Building a superpotential for the cut-off Coulomb potential, one function at a time

In the continuum in three dimensions, H = −½∇² + V(r) in atomic units, with V(r) = −1/(r + 0.25). Bound the lowest level E with ℓ = 0 and with ℓ = 1 by factorizing H. Errors are relative to the binding energy.

Bounds are rounded outwards (lower ones down, upper ones up). Errors come from the printed numbers, unless stated otherwise.

For ℓ = 0 and any φ(r), let A = d/dr − 1/r + φ. On reduced radial functions H = ½A†A + L, where L = V + ½(φ′ + 2φ/r − φ²), so E ≥ inf L (Barta), as A†A ≥ 0. If the solution of Au = 0 has a finite norm and energy, it gives the upper bound ⟨L⟩. Maximizing inf L is a convex problem. Of 27 candidate terms, each step adds the one that does best and can be rounded and proved in interval arithmetic, with near ties going to the shorter formula. A few of the others, picked by rank, are compared with it, using unrounded and uncertified optima. The tables give each step's bounds, L at a few radii, and the time to round and prove the lower bound. Errors are measured from the middle of the node count's interval.

1. Alone, a constant leaves an error of 13%. Using 1/(5 + r) instead would make it 2.4 times as large, and using e^(−0.2r) instead would make it 2.8 times as large. With φ = 0.7, L = 0.7/r − 0.245 − 1/(0.25 + r) ≥ −0.352, tightest at r ≈ 1.3. Here u = r exp(−0.7r).
2. Adding 1/(0.5 + r) removes 89% of the error. That gain would be 93% as large with r/√(1 + r²), 69% with r e^(−2r) and under 1% with 1/r. With φ = 0.7937 − 0.28/(0.5 + r), L = 0.7937/r − 0.314979845 − 1/(0.25 + r) − 0.28/(r(0.5 + r)) + 0.222236/(0.5 + r) + 0.1008/(0.5 + r)² ≥ −0.3151, tightest at r ≈ 1.0 and ∞. Here u = r (0.5 + r)^(0.28) exp(−0.7937r).
3. Adding r/√(0.25 + r²) removes 85% of the error. That gain would be 95% as large with 1/(1 + r), 66% with r e^(−r) and under 1% with 1/r. With φ = 0.67 − 0.2747/(0.5 + r) + 0.1191r/√(0.25 + r²), φ′ = 1.0988/(1 + 2r)² + 0.2382/(1 + 4r²)^(3/2) and L ≥ −0.31134, tightest at r ≈ 1.5 and ∞.
4. Adding r e^(−4r²) removes 39% of the error. That gain would be 79% as large with r/√(4 + r²). With φ = 0.65 − 0.2726/(0.5 + r) + 0.13877r/√(0.25 + r²) + 0.0153r e^(−4r²), φ′ = 1.0904/(1 + 2r)² + 0.27754/(1 + 4r²)^(3/2) + 0.0153(1 − 8r²)e^(−4r²) and L ≥ −0.31108, tightest at r ≈ 0.26, 0.85, 1.9 and ∞.

A validated node count gives −0.31066767 < E < −0.31066766.
step | lower | error | upper | error | L(0.3) | L(1) | L(2) | L(3.4) | L(6) | time
1 | −0.352 | 13% | −0.3066 | 1.3% | 0.270 | −0.345 | −0.339 | −0.313 | −0.288 | 6 ms
2 | −0.3151 | 1.4% | −0.31055 | 0.038% | −0.2189 | −0.3150 | −0.3136 | −0.3130 | −0.3133 | 30 ms
3 | −0.31134 | 0.22% | −0.3106641 | 0.0011% | −0.31071 | −0.31097 | −0.31120 | −0.31091 | −0.31085 | 90 ms
4 | −0.31108 | 0.13% | −0.3106657 | 0.00063% | −0.31040 | −0.31095 | −0.31107 | −0.31091 | −0.31082 | 0.2 s

Refitting without one term multiplies the final unrounded error by 46 (a constant), 44 (1/(0.5 + r)), 7.9 (r/√(0.25 + r²)) and 1.6 (r e^(−4r²)).

For ℓ = 1, L = V + ½(φ′ + 4φ/r − φ²).

1. Alone, a constant leaves an error of 2.9%. Using 1/(20 + r) instead would make it 4.0 times as large, and using e^(−0.05r) instead would make it 4.6 times as large. With φ = 0.45, L = 0.9/r − 0.10125 − 1/(0.25 + r) ≥ −0.1118, tightest at r ≈ 4.6. Here u = r² exp(−0.45r).
2. Adding r/(1 + r²) removes 90% of the error. That gain would be 92% as large with 1/(1 + r). With φ = 0.4663 − 0.132r/(1 + r²), L = 0.9326/r − 0.108717845 − 1/(0.25 + r) − 0.33/(1 + r²) + 0.0615516r/(1 + r²) + 0.123288r²/(1 + r²)² ≥ −0.10899, tightest at r ≈ 8.0. Here u = r² (1 + r²)^(0.066) exp(−0.4663r).
3. Adding r/√(1 + r²) removes 46% of the error. That gain would be 49% as large with e^(−r). With φ = 0.36 − 0.115r/(1 + r²) + 0.1039r/√(1 + r²), L = 0.72/r − 0.0648 + 0.25975/√(1 + r²) − 0.037404r/√(1 + r²) − 1/(0.25 + r) − 0.2875/(1 + r²) + 0.0414r/(1 + r²) − 0.005397605r²/(1 + r²) − 0.0400015r²/(1 + r²)^(3/2) + 0.1083875r²/(1 + r²)² ≥ −0.10885, tightest at r ≈ 5.9.

A validated node count gives −0.10868411 < E < −0.10868410.
step | lower | error | upper | error | L(1) | L(3.2) | L(5.3) | L(8.2) | L(10) | time
1 | −0.1118 | 2.9% | −0.10848 | 0.19% | −0.0013 | −0.1099 | −0.1116 | −0.1098 | −0.1088 | 5 ms
2 | −0.10899 | 0.28% | −0.108670 | 0.013% | −0.0795 | −0.10898 | −0.10897 | −0.10899 | −0.10898 | 40 ms
3 | −0.10885 | 0.15% | −0.1086817 | 0.0022% | −0.10037 | −0.10867 | −0.10884 | −0.10879 | −0.10870 | 50 ms

At step 3 the dual optimum (uncertified), the lowest-energy distribution that these terms can't rule out, puts probabilities 0.106 and 0.894 at r ≈ 1.78 and 5.61. Its ⟨r⟩ ≈ 5.20 and ⟨V⟩ ≈ −0.205 compare with the true 5.65 and −0.204.

These factorizations alone put the excitation energy between 0.20181 and 0.20240.